Moment hierarchy for the mixed-field Ising antiferromagnet on the triangle-decorated triangular lattice, J = (1, 1), g = 3.5, h = 0.8

Spins 1/2 with Pauli matrices X, Y, Z sit on the infinite triangular lattice with an extra site joined to both ends of every bond. Its 2D cell has four sites (A, B1 to B3), and A(1,0) is A shifted by (1,0) cells. Each cell's nine bonds form two symmetry classes:
class 1, J₁ = 1: A–A(1,0), A–A(0,1), A–A(1,−1) (original bonds, making a connected net)
class 2, J₂ = 1: A–B1, A–B1(1,−1), A–B2, A–B2(0,1), A–B3, A–B3(−1,0) (making a connected net)
H = Σ J ZᵢZⱼ − h Σ Xᵢ − g Σ Zᵢ counts each bond once, with g = 3.5 and h = 0.8. Bound the ground-state energy per site, e.

Bounds and proved ranges are rounded outwards (lower ends down, upper ends up). Gaps and percentages come from the printed numbers.

Let z₁, z₂ be the means of ⟨ZZ⟩ over each class, x(A), x(B) those of ⟨X⟩ over each letter's sites and m(A), m(B) those of ⟨Z⟩ over each letter's sites. Then e = 0.75 z₁ + 1.5 z₂ − 0.2 x(A) − 0.6 x(B) − 0.875 m(A) − 2.625 m(B). Squares give a first bound. Products are symmetrized, so that anticommuting strings cancel, and a string outside H is bounded by ±1.
Call A site 0 and A(1,0), A(−1,0), A(0,1), A(0,−1), A(1,−1), A(−1,1), B1, B2, B3, B2(0,1), B3(−1,0), B1(1,−1) sites 1 to 12, with T₁ = Z₀Z₁+Z₀Z₂+Z₀Z₃+Z₀Z₄+Z₀Z₅+Z₀Z₆, T₂ = Z₀Z₇+Z₀Z₈+Z₀Z₉+Z₀Z₁₀+Z₀Z₁₁+Z₀Z₁₂, T₃ = X₀ and T₄ = Z₀. For V = −1.92 − 0.39 T₁ + T₃ − 0.91 T₄,
  0 ≤ V² = 3.6864 + 1.4976 T₁ − 3.84 T₃ + 3.4944 T₄ + 0.1521 T₁² − 0.78 T₁T₃ + 0.7098 T₁T₄ + T₃² − 1.82 T₃T₄ + 0.8281 T₄².
On average T₁ = 6z₁, T₃ = x(A), T₄ = m(A), T₁² ≤ 24 + 12z₁, T₁T₃ = 0, T₁T₄ = 6m(A), T₃² = 1, T₃T₄ = 0 and T₄² = 1, so 10.8108 z₁ − 3.84 x(A) + 7.7532 m(A) ≥ −9.1649.
Call B1 site 0 and A, A(−1,1) sites 1 to 2, with T₁ = Z₀Z₁+Z₀Z₂, T₂ = X₀ and T₃ = Z₀. For V = −1.17 − 0.29 T₁ + 0.23 T₂ + T₃,
  0 ≤ V² = 1.3689 + 0.6786 T₁ − 0.5382 T₂ − 2.34 T₃ + 0.0841 T₁² − 0.1334 T₁T₂ − 0.58 T₁T₃ + 0.0529 T₂² + 0.46 T₂T₃ + T₃².
On average T₁ = 2z₂, T₂ = x(B), T₃ = m(B), T₁² = 2 + 2z₁, T₁T₂ = 0, T₁T₃ = 2m(A), T₂² = 1, T₂T₃ = 0 and T₃² = 1, so 0.1682 z₁ + 1.3572 z₂ − 0.5382 x(B) − 1.16 m(A) − 2.34 m(B) ≥ −2.59.
Multiplying by 0.05218 and 1.105 and adding gives e ≥ −3.34018 + R, with the remainder R = 0.00004 z₁ + 0.0003 z₂ + 0.00038 x(A) − 0.00529 x(B) + 0.00224 m(A) − 0.0393 m(B) (rounded away from zero). Since z₁ ≥ −1, z₂ ≥ −1, x(A) ≥ −1, x(B) ≤ 1, m(A) ≥ −1 and m(B) ≤ 1, R ≥ −0.04755. So e ≥ −3.3878.

Any state bounds e from above. These repeat a unit along the given cell vectors, perhaps with commuting or disjoint gates on top, so that interval arithmetic can evaluate them on the infinite lattice.
optimized unit | repeated by | e ≤
twelve unentangled spins | (1,1) (1,−2) | −3.1718
twelve spins with 27 commuting gates exp(−iθSᶻSᶻ), one a bond, in local axes | (1,1) (1,−2) | −3.1728
one 16-site and eight 1-site clusters | (3,−3) (1,1) | −3.1723
one 16-site and eight 1-site clusters joined by four 4-site gates | (3,−3) (1,1) | −3.1725

The matrix ⟨P†Q⟩ over any list of operators is positive semidefinite in every state. A ground state averaged over symmetries keeps its energy, so entries can be equated under translations and 12 point operations, and many vanish or coincide by spin symmetries and time reversal. Optimizing over the remaining entries, or moments, is a semidefinite program, whose dual certificate is verified in interval arithmetic. Lists are centred on A and B1, with 1 included, and reach is the sum of an operator's sites' distances from the centre, in bonds. For example, with A, A(1,0), B1, A(−1,0) as sites 0 to 3, the matrix's real part includes
P \ Q | Z₀ | Z₁ | Z₂ | Z₃ | iY₀
Z₀ | 1 | z₁ | z₂ | z₁ | x(A)
Z₁ | z₁ | 1 | ⟨Z₁Z₂⟩ | ⟨Z₁Z₃⟩ | 0
Z₂ | z₂ | ⟨Z₁Z₂⟩ | 1 | ⟨Z₂Z₃⟩ | 0
Z₃ | z₁ | ⟨Z₁Z₃⟩ | ⟨Z₂Z₃⟩ | 1 | 0
iY₀ | x(A) | 0 | 0 | 0 | 1

rung | operators added (how many at each centre) | moments | e ≥ | relative gap to −3.1728 | seconds
1 | X, Y, Z to reach 1 (39+9); H's own bond strings to reach 1 (12+2) | 72 | −3.1921 | 0.61% | <0.1
2 | X, Y, Z to reach 2 (147+63); H's own bond strings to reach 2 (24+3) | 322 | −3.1837 | 0.34% | 0.6
3 | other Pauli strings on bonds to reach 1 (96+16) | 833 | −3.1748 | 0.063% | 2
4 | H's own bond strings to reach 4 (102+41); other Pauli strings on bonds to reach 2 (192+24) | 2075 | −3.1742 | 0.044% | 12

Starting from rung 3's −3.1748, each group of operators is either dropped or extended by one shell, and the extensions' gains were used to choose rung 4:
operators | e ≥ if dropped | next reach (how many) | moments | e ≥ if extended
X, Y, Z | −3.1807 | 3 (327+195) | 1780 | −3.1743
H's own bond strings | −3.1781 | 3 (72+23) | 1144 | −3.1747
other Pauli strings on bonds | −3.1837 | 2 (192+24) | 1520 | −3.1744
Dropping other Pauli strings on bonds costs most, 0.0089 or 445% of that rung's gap.

Rung 4 raises the −3.3878 worked out above to −3.1742, with a separate certificate that isn't printed. So −3.1742 ≤ e ≤ −3.1728. Minimizing and maximizing a mean under rung 3 and e ≤ −3.1728 bounds it too.
symmetry-averaged mean | rung 4, uncertified | best trial state | proved range
z₁ | −0.311 | −0.314 | −0.327 to −0.286
z₂ | −0.303 | −0.305 | −0.324 to −0.277
x(A) | 0.320 | 0.297 | not run
x(B) | 0.201 | 0.200 | not run
m(A) | −0.305 | −0.307 | not run
m(B) | 0.979 | 0.979 | 0.969 to 0.986
ZZ on A–B1(1,0) (2 steps) | −0.292 | not run | −0.314 to −0.263
ZZ on A–B1(−1,0) (2 steps) | −0.302 | not run | −0.323 to −0.274
ZZ on A–B1(2,0) (3 steps) | −0.302 | not run | −0.323 to −0.274
ZZ on A–B2(−1,−1) (3 steps) | −0.302 | not run | not run
ZZ on A–B1(2,1) (4 steps) | −0.292 | not run | not run

At other values of g, rung 3 and a state with commuting gates, its repeating unit and angles chosen afresh for each row, give these bounds, beside some of the rung's uncertified means:
g | e ≥ | e ≤ | relative gap | m(A) | m(B) | ZZ on A–B1(1,0)
0.5 | −1.3760 | −1.3630 | 0.95% | −0.31 | 0.64 | −0.01
1.5 | −1.9039 | −1.9002 | 0.19% | −0.35 | 0.91 | −0.28
2.5 | −2.5255 | −2.5234 | 0.083% | −0.33 | 0.96 | −0.30
4.5 | −3.8412 | −3.8378 | 0.089% | −0.25 | 0.99 | −0.24
5.5 | −4.5341 | −4.5241 | 0.22% | −0.11 | 0.99 | −0.10
7.5 | −6.0767 | −6.0737 | 0.049% | 0.26 | 0.99 | 0.26